Free energy of the two-species Widom–Rowlinson gas on a two-dimensional net with coordination 5

The infinite net has sites A, B, C and D in each cell (x,y). The bonds are A–A(0,1), A–B(−1,0), A–C, A–C(0,−1), B–B(0,1), B–D, B–D(0,−1), C–D, C–D(0,−1), C–D(0,1) and their translates, where a bare letter means cell 0. Each site is empty (0, with n = 0) or holds a particle a or b (n = 1). cᵢⱼ is 1 for two particles of different species and otherwise 0. The Boltzmann weight has a factor (1 − cᵢⱼ) for each bond and 2^nᵢ for each site. Z sums these weights on a box of N sites with free boundaries. Bound p = lim (ln Z)/N, which is −βf per site.

Bounds are rounded outwards (lower ones down, upper ones up), and the gaps between them come from the printed numbers.

Give the states 0, a, b independent probabilities (1/3, 2/3, 0) on every site, which breaks no exclusion. By Gibbs–Bogoliubov, p is at least any state's entropy plus its mean log weight, here 0.63651 + (2/3) ln 2, so p ≥ 1.0986.

Order the sites by y, then x, then letter, and write the weight as a product of one factor W per site, which depends on that site and on a few earlier ones, its shield. Summing over the last site turns its W into a number R(shield), and so on backwards, so each site multiplies Z by between min R and max R. Moving a positive factor from some sites in one W to their translates in another leaves p unchanged, and can make R more even. Each site is numbered 0, and its shield 1, 2, … is the first k of its list, but always includes those before the semicolon, with which it interacts.
A: B(−1,0), C(0,−1), A(0,−1); D(0,−1), D(−1,0), B(0,−1), C(−1,0), C(1,−1)
B: D(0,−1), B(0,−1); C(0,−1), C(1,−1), A(1,−1), A, D(1,−1), D(−1,0)
C: A, D(0,−1); B, C(0,−1), D(−1,0), B(−1,0), C(−1,0), C(1,−1)
D: C, B, C(0,−1); A, C(1,−1), D(−1,0), B(−1,0), D(1,−1)
Shield states are listed up to permuting the species. States that break an exclusion within the shield cannot occur, and are left out.

With nothing moved, only the sites that interact with site 0 matter.
A: With the exclusion already obeyed on 2–3, W = (1 − c₀₁)(1 − c₀₂)(1 − c₀₃) · 2^n₀, so R(000) = 1 + 2×2 = 5, R(a0b) = R(ab0) = R(abb) = 1, and otherwise R = 3.
B: With the exclusion already obeyed on 1–2, W = (1 − c₀₁)(1 − c₀₂) · 2^n₀, so R(00) = 1 + 2×2 = 5, R(0a) = R(a0) = R(aa) = 1 + 2 = 3.
C: W = (1 − c₀₁)(1 − c₀₂) · 2^n₀, so R(00) = 1 + 2×2 = 5, R(0a) = R(a0) = R(aa) = 1 + 2 = 3, R(ab) = 1.
D: W = (1 − c₀₁)(1 − c₀₂)(1 − c₀₃) · 2^n₀, so R(000) = 1 + 2×2 = 5, R(0ab) = R(a0b) = R(aab) = R(ab0) = R(aba) = R(abb) = 1, and otherwise R = 3.
Hence 1 × 3 × 1 × 1 ≤ e^(4p) ≤ 5 × 5 × 5 × 5, and 0.274 ≤ p ≤ 1.610.

At k = 2, move factors from 3 of A to 0 of A; 2 of A to 0 of C; 2 of B to 0 of B; 1 of B to 0 of D; 2 of C to 0 of D; 2,3 of A to 0,1 of C and 1,2 of B to 0,2 of D.
A: With the exclusion already obeyed on 2–3, W = (1 − c₀₁)(1 − c₀₂)(1 − c₀₃) · 2^(n₂ − n₂n₃ + n₃), so R(000) = 3, R(a00) = R(a0b) = R(ab0) = R(abb) = 2, and otherwise R = 4.
B: With the exclusion already obeyed on 1–2, W = (1 − c₀₁)(1 − c₀₂) · 2^n₀ · (2/3)^(n₀ − n₁ + n₁n₂ − n₂), so R(00) = 1 + 2×4/3 = 11/3, R(0a) = R(a0) = R(aa) = 3/2 + 2 = 7/2.
C: W = (1 − c₀₁)(1 − c₀₂) · 2^(n₀n₁) · 3^n₂, so R(00) = R(a0) = R(ab) = 3, R(0a) = 2×3 = 6, R(aa) = 3 + 6 = 9.
D: W = (1 − c₀₁)(1 − c₀₂)(1 − c₀₃) · 2^n₀ · (2/3)^(n₀ − n₀n₂) · (1/3)^n₀, so R(000) = 1 + 2×4/9 = 17/9, R(00a) = R(a00) = R(a0a) = 1 + 4/9 = 13/9, R(0a0) = R(0aa) = R(aa0) = R(aaa) = 1 + 2/3 = 5/3, and otherwise R = 1.
Hence 2 × 7/2 × 3 × 1 ≤ e^(4p) ≤ 4 × 11/3 × 9 × 17/9, and 0.761 ≤ p ≤ 1.380.

Next, arbitrary moved factors are optimized for each side separately, the lower one by a local search, which tries breaking the symmetry only up to k = 7. The upper bound is then the Markov entropy decomposition, which replaces the entropy per site by that of a site given its shield. Gaps are relative to Δ ≈ 1.11, the midpoint of the best bounds.
k | shield states | p ≥ | p ≤ | gap/Δ | time
2 | 34 | 1.099 | 1.211 | 10% | 0.4 s
3 | 45 | 1.099 | 1.172 | 6.6% | 0.3 s
4 | 99 | 1.099 | 1.137 | 3.4% | 0.5 s
5 | 249 | 1.099 | 1.128 | 2.6% | 0.9 s
6 | 614 | 1.099 | 1.117 | 1.6% | 2 s
7 | 1,391 | 1.100 | 1.114 | 1.3% | 6 s
8 | 3,860 | 1.100 | 1.111 | 0.99% | 13 s

The table's best lower bound uses factors that break the symmetry as the product state does. The symmetric ones found give only 1.030. The Bethe approximation, 1.1017, is not excluded by the bounds. At k = 5, the upper bound is 1.610 with nothing moved, 1.271 with one-site factors, 1.159 with pairs and 1.128 with triples, as with all factors.

The local distribution that attains the k = 8 upper bound has, uncertified, ⟨nᵢ⟩ = 0.633, against 0.667 in the product state. With the weight 2^(nᵢ) changed to w^(nᵢ), w = 3/2 gives p ≤ 0.941 and w = 8/3 gives p ≤ 1.305. As p is convex in ln w, with slope ⟨nᵢ⟩, chords to p ≥ 1.100 prove 0.55 ≤ ⟨nᵢ⟩ ≤ 0.72, averaged over sites. For the entropy s = p − ⟨nᵢ⟩ ln(2) that means 0.60 ≤ s ≤ 0.73, out of ln 3 = 1.099.